Classical spins with compass, Kitaev and single-ion terms on the square-octagon lattice, with J₁, K₁, J₂, K₂ and A

The infinite square-octagon lattice consists of the integer points (x, y) with exactly one coordinate divisible by 3, with metric R² = x² + y². Each site has a classical unit vector S in three dimensions, and each pair of class 1 has the energy J₁ S·S′ + K₁(n·S)(n·S′) and each pair of class 2 has the energy J₂ S·S′ + K₂ S_γS′_γ. For the separation (x, y) from S to S′, n is the shortest integer vector along (x, y, 0), and γ is the axis on which n vanishes. Each site adds A S_z².

class | R² | example | pairs per site
1 | 1 | (1,0) to (2,0) | 1/2
2 | 2 | (1,0) to (0,1) | 1

Bound the ground-state energy per site, E₀, for (J₁, K₁, J₂, K₂, A) = (4, −5, −2, −2, 3), (−3, 6, 1, −1, −3), (1, 6, 2, 2, −2) and (−4, 4, 2, −1, 2).

Decimal bounds are rounded outwards (lower ones down, upper ones up). Gaps come from the printed bounds.

The Luttinger–Tisza method relaxes |S| = 1 on every site to ⟨|S|²⟩ = 1 on average. The energy is then a quadratic form in Fourier modes, so E₀ ≥ min λ(k), where λ is the lowest eigenvalue of Λ = ½ Σ M e^(ik·r), summed over the separations r from one sublattice to another, with M the matrix of a bond S·MS′ (and twice the single-ion matrix at r = 0). Here k·r = ux + vy, and the sublattices are those of (0,1), (1,0), (0,2) and (2,0). The nonzero upper entries are
Λ(1x,2x) = Λ(1y,2y) = (1/2)J₂ e^(i(u−v))
Λ(1x,3x) = Λ(1z,3z) = (1/2)J₁ e^(iv)
Λ(1x,4x) = Λ(1y,4y) = Λ(2x,3x) = Λ(2y,3y) = (1/2)J₂ e^(i(−u−v))
Λ(1y,3y) = (1/2)J₁ e^(iv) + (1/2)K₁ e^(iv)
Λ(1z,1z) = Λ(2z,2z) = Λ(3z,3z) = Λ(4z,4z) = A
Λ(1z,2z) = (1/2)J₂ e^(i(u−v)) + (1/2)K₂ e^(i(u−v))
Λ(1z,4z) = Λ(2z,3z) = (1/2)J₂ e^(i(−u−v)) + (1/2)K₂ e^(i(−u−v))
Λ(2x,4x) = (1/2)J₁ e^(iu) + (1/2)K₁ e^(iu)
Λ(2y,4y) = Λ(2z,4z) = (1/2)J₁ e^(iu)
Λ(3x,4x) = Λ(3y,4y) = (1/2)J₂ e^(i(−u+v))
Λ(3z,4z) = (1/2)J₂ e^(i(−u+v)) + (1/2)K₂ e^(i(−u+v))

Symmetric points of the zone, with some exact eigenvalues, are:
k₁ = (0°, 0°): (−J₁ − K₁)/2 (×2), (J₁ − 2J₂ − 2K₂ + 2A)/2, −J₁/2 (×2), (2A − J₁)/2 (×2), (J₁ + 2J₂ + 2K₂ + 2A)/2, and four more
k₂ = (60°, 0°): (−J₁ − K₁)/2, −J₁/2, J₁/2, (J₁ + K₁)/2, (2A − J₁)/2, (J₁ + 2A)/2, and six more
k₃ = (60°, 60°): (2A − J₁ − 2J₂ − 2K₂)/2, J₁/2 (×2), (J₁ + K₁)/2 (×2), (J₁ + 2A)/2 (×2), (2J₂ + 2K₂ + 2A − J₁)/2, and four more

For (4, −5, −2, −2, 3), the largest singular value of M is 4 in class 1 and 4 in class 2, and the single-ion term is at least 0, so term by term E₀ ≥ −(1/2)·4 − 4 = −6.
In floating point, λ = −2, −3.3860, −3.1085 at the symmetric points. The least found is −3.3860, at k₂. A grid of N steps along each reciprocal period misses at most B(2π/N)²/8, where B sums bounds on Λ's second derivatives in those phases. With B = 4/3, the grids N = 8, 64, 8192 (refined only where needed, in interval arithmetic) each have the least λ = −3.3860, and so prove E₀ ≥ −3.49, −3.3877, −3.3861, in 0.1 s.
Coplanar spins, optimized in the 16-site cell with periods (6,0), (0,6) (directions not listed), have energies per site, coupling by coupling, of (−0.7027, −0.8108, −1.8725, 0, 0) and E ≤ −3.3860. So −3.3861 ≤ E₀ ≤ −3.3860. Relative to the size of the upper bound, the gaps were 77% (terms) and 0.0030% (Luttinger–Tisza, all from the grid and rounding).

For (−3, 6, 1, −1, −3), the largest singular value of M is 3 in class 1 and 1 in class 2, and the single-ion term is at least −3, so term by term E₀ ≥ −(1/2)·3 − 1 − 3 = −11/2.
Here λ = −9/2, −9/2, −9/2 at the symmetric points. The least found is −9/2, at every k sampled. With B = 5/9, the grids N = 8, 64, 256 each have the least λ = −9/2, and so prove E₀ ≥ −4.543, −4.5007, −4.5001, in 10 s.
Parallel spins along (0,0,1) have energies (−3/2, 0, 1, −1, −3) and E = −9/2. So −4.5001 ≤ E₀ ≤ −9/2. The gaps were 22% (terms) and 0.0022% (Luttinger–Tisza, all from the grid and rounding).

For (1, 6, 2, 2, −2), the largest singular value of M is 7 in class 1 and 4 in class 2, and the single-ion term is at least −2, so term by term E₀ ≥ −(1/2)·7 − 4 − 2 = −19/2.
Here λ = −11/2, −6.0311, −13/2 at the symmetric points. The least found is −13/2, at k₃. With B = 11/9, the grids N = 8, 64, 8192 each have the least λ = −13/2, and so prove E₀ ≥ −6.595, −6.5015, −6.5001, in 0.1 s.
Collinear spins with periods (3,3), (3,−3), pointing along [0,0,−1] at (1,0), (0,2), (−1,0), (3,1); [0,0,1] at (0,1), (2,0), (0,−1), (4,0), have energies (−1/2, 0, −2, −2, −2) and E = −13/2. So −6.5001 ≤ E₀ ≤ −13/2. The gaps were 46% (terms) and 0.0015% (Luttinger–Tisza, all from the grid and rounding).

For (−4, 4, 2, −1, 2), the largest singular value of M is 4 in class 1 and 2 in class 2, and the single-ion term is at least 0, so term by term E₀ ≥ −(1/2)·4 − 2 = −4.
Here λ = −3.2361, −3.2361, −2 at the symmetric points. The least found is −3.2361, at k₁ and k₂. With B = 8/9, the grids N = 8, 64, 8192 each have the least λ = −3.23607, and so prove E₀ ≥ −3.305, −3.2372, −3.2361, in 30 s.
Coplanar spins with periods (3,0), (0,3), pointing along [−1051,−1701,0] at (1,0), (2,0); [1701,1051,0] at (0,1), (0,2), have energies (−2, 0.5526, −1.7886, 0, 0) and E ≤ −3.2360. So −3.2361 ≤ E₀ ≤ −3.2360. The gaps were 24% (terms) and 0.0031% (Luttinger–Tisza, all from the grid and rounding).